Ising model on the fcc lattice, with J₁, J₃ and Y

The infinite fcc lattice consists of the integer points (x, y, z) with x + y + z even, with metric R² = x² + y² + z². Each site has a spin σ = ±1, and H = Σ J σᵢσⱼ + Σ Y σᵢσⱼσₖσₗ, counting each pair once, with couplings labelled by symmetry class. Y acts on every image of the tetrahedron (0,0,0), (2,0,0), (1,1,0), (1,0,1) (12 per site).

class | R² | example | pairs per site
1 | 2 | (0,0,0) to (1,1,0) | 6
3 | 6 | (0,0,0) to (2,1,1) | 12

Bound the ground-state energy per site, E₀, for (J₁, J₃, Y) = (−10, −6, 5), (−3, 1, 1), (5, −1, −1), (5, −3, 2) and (4, −1, 1).

With spatial averages C = ⟨σᵢσⱼ⟩ and U = ⟨σᵢσⱼσₖσₗ⟩, the energy per site is E = 6J₁C₁ + 12J₃C₃ + 12YU. An inequality that holds in every state of a small cluster can be averaged over all the cluster's symmetry images. That makes it a linear constraint on these moments in any configuration, periodic or not. Below, a, b, c, … are the values on a cluster's sites, in order, and brackets give the classes of their pairs. Each step adds a constraint that the last optimum violates, and minimizes E again. The steps were picked from a wider search, with the final certificate known.

For (−10, −6, 5), E = −60C₁ − 72C₃ + 60U. Term by term, E ≥ −192 at the moments (C₁, C₃, U) = (1, 1, −1).
On the tetrahedron a (0,0,0), b (2,0,0), c (1,1,0), d (1,0,1), add these lines, whose means follow the arrows:
  −(ac + ad + bc + bd) → −4C₁
  2abcd → 2U
Over 2⁴ states the least sum is −2, so L₁ = 1 − 2C₁ + U ≥ 0. It was −2 at the last optimum; now linear programming gives E ≥ −132 at (0, 1, −1).
On the triangle a (2,0,0), b (1,1,0), c (0,−1,1) [ab in class 1; ac, bc in 3], ⟨(a+b−c)²⟩ = 3 + 2C₁ − 4C₃ ≥ 1, as the sum is odd, so L₂ = 1 + C₁ − 2C₃ ≥ 0. It was −1; now E ≥ −96 at (0, 1/2, −1).
On a (0,−1,−1), b (0,0,0), c (2,0,0), d (1,1,0), e (1,0,1), add:
  ab + de − (bd + be) → 0, in class 1
  −(ac + ad + ae) → −3C₃
  bcde → U
Over 2⁵ states the least sum is −2, so L₃ = 2 − 3C₃ + U ≥ 0. It was −1/2; now E ≥ −84 at (0, 1/3, −1).
On a (1,−1,0), b (0,0,0), c (2,0,0), d (1,1,0), e (1,0,1), add:
  ab + ac + bd + cd → 4C₁
  2(abce + abde + acde + bcde) → 8U
Over 2⁵ states the least sum is −4, so L₄ = 1 + C₁ + 2U ≥ 0. It was −1; now E ≥ −408/5 at (1/5, 7/15, −3/5).
On the regular octahedron a (1,0,−1), b (1,−1,0), c (0,0,0), d (2,0,0), e (1,1,0), f (1,0,1), add:
  abcd + abce + abcf + abde + abdf + acde + acef + adef + bcdf + bcef + bdef + cdef → 12U
Over 2⁶ states the least sum is −4, so L₅ = 1 + 3U ≥ 0. It was −4/5; now E ≥ −80 at (1/3, 5/9, −1/3).
The certificate is E + 80 = 30L₁ + 24L₃ + 2L₅, in which no term is negative. From above, a search of periodic cells suggests σ = −1 only where 3x + 5y − z ≡ 0 mod 12 (6-site cell). Per cell 12 of 36 and 16 of 72 pairs are antiparallel, which matches the optimum, so E₀ = −80.
Relative to the ordering energy (a uniformly random configuration’s energy minus this one’s), 80, the gap went 140%, 65%, 20%, 5.0%, 2.0%, 0, and dropping one constraint reopens it to 50% (L₁), 10% (L₃) or 2.0% (L₅). For general couplings the multipliers are −3J₁ on L₁, −4J₃ on L₃ and (3J₁ + 4J₃ + 12Y)/3 on L₅. Varying J₃ alone, the proof holds for −15/2 ≤ J₃ ≤ 0. Below −15/2 the structure is beaten by σ = +1 everywhere, with moments (1, 1, 1). Above 0 it is beaten by σ = −1 only where z ≡ 0, 1 mod 4 (4-site cell), with moments (1/3, −1/3, −1/3).

For (−3, 1, 1), E = −18C₁ + 12C₃ + 12U. With L₁ to L₅, E ≥ −22 at (1/3, −1, −1/3).
On (0,0,0), (1,1,0), (−1,0,1) [ab, ac in 1; bc in 3], (b+c−a)² ≥ 1 gives L₆ = 1 − 2C₁ + C₃ ≥ 0. It was −2/3; now E ≥ −16 at (0, −1, −1/3).
On (1,2,−1), (0,0,0), (2,1,1) [all pairs in class 3], (a+b+c)² ≥ 1 gives L₇ = 1 + 3C₃ ≥ 0. It was −2; now E ≥ −14 at (1/3, −1/3, −1/3).
The certificate is E + 14 = 9L₁ + L₅ + 4L₇. Take σ = −1 only where z ≡ 0, 1 mod 4 (4-site cell). Per cell 8 of 24 and 32 of 48 pairs are antiparallel, which matches the optimum, so E₀ = −14.
Relative to the ordering energy, 14, the gap went 57%, 14%, 0, and dropping one constraint reopens it to 5.7% (L₅) or 14% (L₇). Dropping just L₁ costs nothing. As C₁ = 1/3 − (1/2)L₁ + (1/6)L₅, any configuration within ε of E₀ has 1/3 − (1/18)ε ≤ C₁ ≤ 1/3 + (1/6)ε.

For (5, −1, −1), E = 30C₁ − 12C₃ − 12U. With L₁ to L₇, E ≥ −42 at (−1, 0, 1).
On (0,0,0), (1,1,0), (1,0,1) [all pairs in class 1], (a+b+c)² ≥ 1 gives L₈ = 1 + 3C₁ ≥ 0. It was −2; now E ≥ −26 at (−1/3, 1/3, 1).
On the sites of L₄, add:
  ab + ac + bd + cd → 4C₁
  −2(abce + abde + acde + bcde) → −8U
Over 2⁵ states the least sum is −4, so L₉ = 1 + C₁ − 2U ≥ 0. It was −4/3; now E ≥ −18 at (−1/3, 1/3, 1/3).
The certificate is E + 18 = 6L₂ + 6L₈ + 6L₉. Take σ = −1 only where 2x + z ≡ 0, 1 mod 4 (4-site cell, chalcopyrite-like order). Per cell 16 of 24 and 16 of 48 pairs are antiparallel, which matches the optimum, so E₀ = −18.
Relative to the ordering energy, 18, the gap went 133%, 44%, 0, and dropping one constraint reopens it to 30% (L₂), 67% (L₈) or 44% (L₉). For general couplings the multipliers are −6J₃ on L₂, 2J₁ + 2J₃ + 2Y on L₈ and −6Y on L₉. Varying Y alone, the proof holds for −4 ≤ Y ≤ 0. Below −4 the structure is beaten by σ = +1 everywhere, with moments (1, 1, 1).

For (5, −3, 2), E = 30C₁ − 36C₃ + 24U. With L₁ to L₉, E ≥ −30 at (−1/3, 1/3, −1/3).
On a (1,0,−1), b (1,−1,0), c (0,0,0), d (2,0,0), e (1,1,0), f (0,−1,1), g (1,0,1), k (0,1,1), add:
  5ad + 2(bf + cf + ck + ek + fg + gk) + ab + ae + bc + bd + bg + ce + cg + de + eg − (ac + dg) → 24C₁
  −2(bk + ef) − 4(af + ak + df + dk) → −20C₃
  2fk − 2be → 0, in a further class 2, with R² = 4
  3abde + 2cfgk + abcd + abce + abcg + abdg + acde + aceg + adeg + bcdg + bceg + bdeg + cdeg → 16U
Over 2⁸ states the least sum is −12, so L₁₀ = 3 + 6C₁ − 5C₃ + 4U ≥ 0. It was −2; now E ≥ −202/9 at (5/27, 5/9, −1/3).
On a cluster of 10 sites, optimized weights (not listed), checked on all 2¹⁰ states, give L₁₁ = 3 + 4C₁ − 6C₃ + 3U ≥ 0. It was −16/27; now E ≥ −20 at (0, 1/3, −1/3).
The certificate is E + 20 = (7/8)L₅ + (9/4)L₁₀ + (33/8)L₁₁. Take σ = −1 only where 2x + z ≡ 0 mod 4 (4-site cell, D0₂₂ order). Per cell 12 of 24 and 16 of 48 pairs are antiparallel, which matches the optimum, so E₀ = −20.
Relative to the ordering energy, 20, the gap went 50%, 12%, 0, and dropping one constraint reopens it to 3.0% (L₅), 10% (L₁₀) or 12% (L₁₁). The simpler choice of σ = −1 only where y ≡ 0 mod 2 (2-site cell, L1₀ order) has moments (−1/3, −1/3, −1/3), so the certificate's nonzero terms are L₁₀ = 4/3 and L₁₁ = 8/3, and it lies (9/4)·(4/3) + (33/8)·(8/3) = 14 above the lower bound.

For (4, −1, 1), E = 24C₁ − 12C₃ + 12U. With L₁ to L₁₁, E ≥ −56/5 at (−1/3, −1/15, −1/3).
On a (1,−1,0), b (0,0,0), c (2,0,0), d (1,1,0), e (1,0,1), f (0,1,1), add:
  2(ac + bd + bf + df) + ae + be + ce + de → 12C₁
  −2(af + cf) → −4C₃
  abce + abde + acde + bcde → 4U
Over 2⁶ states the least sum is −4, so L₁₂ = 1 + 3C₁ − C₃ + U ≥ 0. It was −4/15; now E ≥ −88/9 at (−5/27, 1/9, −1/3).
On a (1,0,−1), b (0,1,−1), c (2,1,−1), d (1,2,−1), e (0,0,0), f (2,0,0), g (−1,1,0), k (1,1,0), l (3,1,0), m (0,2,0), o (2,2,0), p (1,0,1), r (0,1,1), s (2,1,1), t (1,2,1), add:
  10(ak + dk + kp + kt) + 4(ab + ac + ae + af + bd + cd + dm + do + ep + fp + mt + ot + pr + ps + rt + st) + 3(be + bg + bk + bm + cf + ck + cl + co + eg + ek + er + fk + fl + fs + gm + gr + km + ko + kr + ks + lo + ls + mr + os) → 176C₁
  −3(am + ao + ar + as + bp + bt + cp + ct + de + df + dr + ds + et + ft + mp + op) − 4(ag + al + dg + dl + gp + gt + lp + lt) → −80C₃
  2(bc + ef + mo + rs) − 4(gk + kl) → 0, in class 2
  3(begk + begm + begr + bekm + bekr + bgkm + bgmr + bkmr + cfkl + cfko + cfks + cflo + cfls + cklo + ckos + clos + egkr + egmr + ekmr + fkls + fkos + flos + gkmr + klos) + 2(abdk + acdk + aekp + afkp + dkmt + dkot + kprt + kpst) + abck + aefk + bcdk + dkmo + efkp + kmot + kprs + krst → 96U
Over 2¹⁵ states the least sum is −64, so L₁₃ = 4 + 11C₁ − 5C₃ + 6U ≥ 0. It was −16/27; now E ≥ −120/13 at (−3/13, 5/13, 1/13).
On the sites of L₁₀, add:
  6ad + 2(bf + cf + cg + ck + ek + fg + gk) + ab + ae + bc + bd + bg + ce + de + eg → 28C₁
  −2(bk + ef) − 4(af + ak + df + dk) → −20C₃
  2fk − 2be → 0, in class 2
  2(abde + cfgk) + abcd + abcg + abdg + acde + aceg + adeg + bcdg + cdeg → 12U
Over 2⁸ states the least sum is −12, so L₁₄ = 3 + 7C₁ − 5C₃ + 3U ≥ 0. It was −4/13; now E ≥ −9 at (−1/4, 1/4, 0).
The certificate is E + 9 = (3/4)L₁₂ + (3/2)L₁₃ + (3/4)L₁₄. Take σ = −1 only at (0,0,0), (0,2,0), (1,3,0), (3,3,0), (1,0,1), (3,0,1), (2,1,1), (1,2,1), (3,2,1), (0,0,2), (0,2,2), (1,3,2), (3,3,2), (0,1,3), (2,1,3), (2,3,3), with periods (4,0,0), (0,4,0), (0,0,4) (32-site cell). Per cell 120 of 192 and 144 of 384 pairs are antiparallel, which matches the optimum, so E₀ = −9.
Relative to the ordering energy, 9, the gap went 24%, 8.6%, 2.6%, 0, and dropping one constraint reopens it to 0.74% (L₁₂), 8.6% (L₁₃) or 2.6% (L₁₄). As C₁ = −1/4 + (15/16)L₁₂ − (1/8)L₁₃ − (1/16)L₁₄, any configuration within ε of E₀ has −1/4 − (1/12)ε ≤ C₁ ≤ −1/4 + (5/4)ε.

The searches whose results were kept took 4 s.